The head of the 2 ← 0 band of ¹⁰⁹Ag²⁷Al

For the ¹Σ⁺ state of ¹⁰⁹Ag²⁷Al, let ρ = r/(2.497 Å) > 0 be the scaled bond length and z = 1 − 1/ρ. At rotational quantum number J, in cm⁻¹,

H_J = 0.125(−d²/dρ² + J(J + 1)/ρ²) + V, V = 125000z² − 133000z³ − 35000z⁴ − 217000z⁵ + 3200000z⁶.

The constant B = 0.125 belongs to the reduced mass 21.624 u. V was fitted to CCSD(T)/def2-TZVPP energies from 2.23 to 2.96 Å (rms error 0.7 cm⁻¹ about its unrounded minimum) and made to keep a single well outside that range; the rounded numbers define H_J.

Its eigenvalues are E(v, J), v = 0, 1, …. The R branch has lines R(J) = E(2, J + 1) − E(0, J). Find a J at which they stop rising and turn back, and prove it. All claims are about this model, not about experiment.

Bounds, including derived ones, are rounded outwards (lower ones down, upper ones up). Widths come from the rounded bounds, not all of which are printed.

An uncertified grid solution has rotational constants B₀ = 0.124612 and B₂ = 0.123058. With m = J + 1 the lines are then near 493.56 + 0.24767m − 0.001554m², highest at J ≈ 78.7. The centrifugal term −4Dm³, with D = 0.125²/125000 = 1.25×10⁻⁷, moves this to 75.8, and the grid's own lines peak at J = 76. A proof needs opposite signs for

R(76) − R(75) = E(2, 77) − E(2, 76) − E(0, 76) + E(0, 75),
R(77) − R(76) = E(2, 78) − E(2, 77) − E(0, 77) + E(0, 76).

Upper bounds alone decide neither. Sharp lower bounds up to v = 2 need a rough one on v = 3. Sturm's theorem gives V ≥ 98600z² on z < 1. This Kratzer potential has the exact levels 98600·(1 − g/n²), with g = 98600/0.125 = 788800.000 and n = v + ½ + √(g + (J + ½)²). Hence E(3, 75) ≥ 1471.6 (n = 894.847435), E(3, 76) ≥ 1490.1 (n = 894.932695), E(3, 77) ≥ 1508.9 (n = 895.019069) and E(3, 78) ≥ 1527.9 (n = 895.106556).

At J = 77, the 3 functions ρ^(987.3 + k) exp(−976ρ), k = 0, 1, 2, have Ritz values θ = 868.680, 1111.919, 1353.077, rounded up. The residuals (H − θᵢ)φᵢ of the Ritz vectors have the Gram matrix

G ≈ [13.63, −4.661, 3.072; −4.661, 55.25, −18.30; 3.072, −18.30, 134.5].

The distances to 1508.9 are d = 640.2, 397.0, 155.8. Lehmann's lower bounds are the eigenvalues of the matrix form of Temple's formula,

θᵢδᵢⱼ − Gᵢⱼ/√(dᵢdⱼ) ≈ [868.658, 0.009, −0.010; 0.009, 1111.779, 0.074; −0.010, 0.074, 1352.214],

namely E(0, 77) ≥ 868.658, E(1, 77) ≥ 1111.779 and E(2, 77) ≥ 1352.213.

The table's first two rows take their upper bounds from ρ^987.3 to ρ^989.3, times exp(−976ρ), and each later row adds one power at either end. Widths of enclosures are relative to 2B = 0.25, the spacing of lines near the band's origin. Bounds that are not printed are kept to 7 decimals. Lehmann's times leave out optimizing the Kratzer potential and the exponents.

lower bounds | width of E(0, 77) | width of E(2, 77) | R(76) − R(75) | R(77) − R(76) | time
Kratzer | 5560% | 24600% | [−76, 76] | [−76, 76] | 300 ms
Lehmann, 3 functions | 8.8% | 346% | [−0.9, 0.9] | [−0.9, 0.9] | 30 ms
Lehmann, 5 functions | 0.0055% | 335% | [−0.9, 0.9] | [−0.9, 0.9] | 30 ms
Lehmann, 7 functions | 0.00020% | 0.37% | [0.0004, 0.0024] | [−0.0029, −0.0010] | 30 ms
Lehmann, 9 functions | 4.0×10⁻⁵% | 0.0040% | [0.001370, 0.001389] | [−0.001965, −0.001941] | 40 ms
Lehmann, 11 functions | 4.0×10⁻⁵% | 0.00020% | [0.0013794, 0.0013807] | [−0.0019524, −0.0019511] | 50 ms

Both signs are first decided with 7 functions. The last row gives

J | E(0, J) | E(2, J + 1) | R(J)
75 | [830.9782744, 830.9782745] | [1334.1711333, 1334.1711339] | [503.1928588, 503.1928595]
76 | [849.6996488, 849.6996489] | [1352.8938878, 1352.8938883] | [503.1942389, 503.1942395]
77 | [868.6614573, 868.6614574] | [1371.8537445, 1371.8537451] | [503.1922871, 503.1922878]

So the R branch of ¹⁰⁹Ag²⁷Al turns back at J = 76, about 9.63 cm⁻¹ above the band's origin. The rigid estimate 78.7 is 3 lines too late, and the corrected one, 75.8, names the right line.

Gaps and ratios use the printed bounds unless stated. Intermediate decimals and uncertified values are each rounded from full precision, but the formula for the lines and both estimates of J use the printed constants.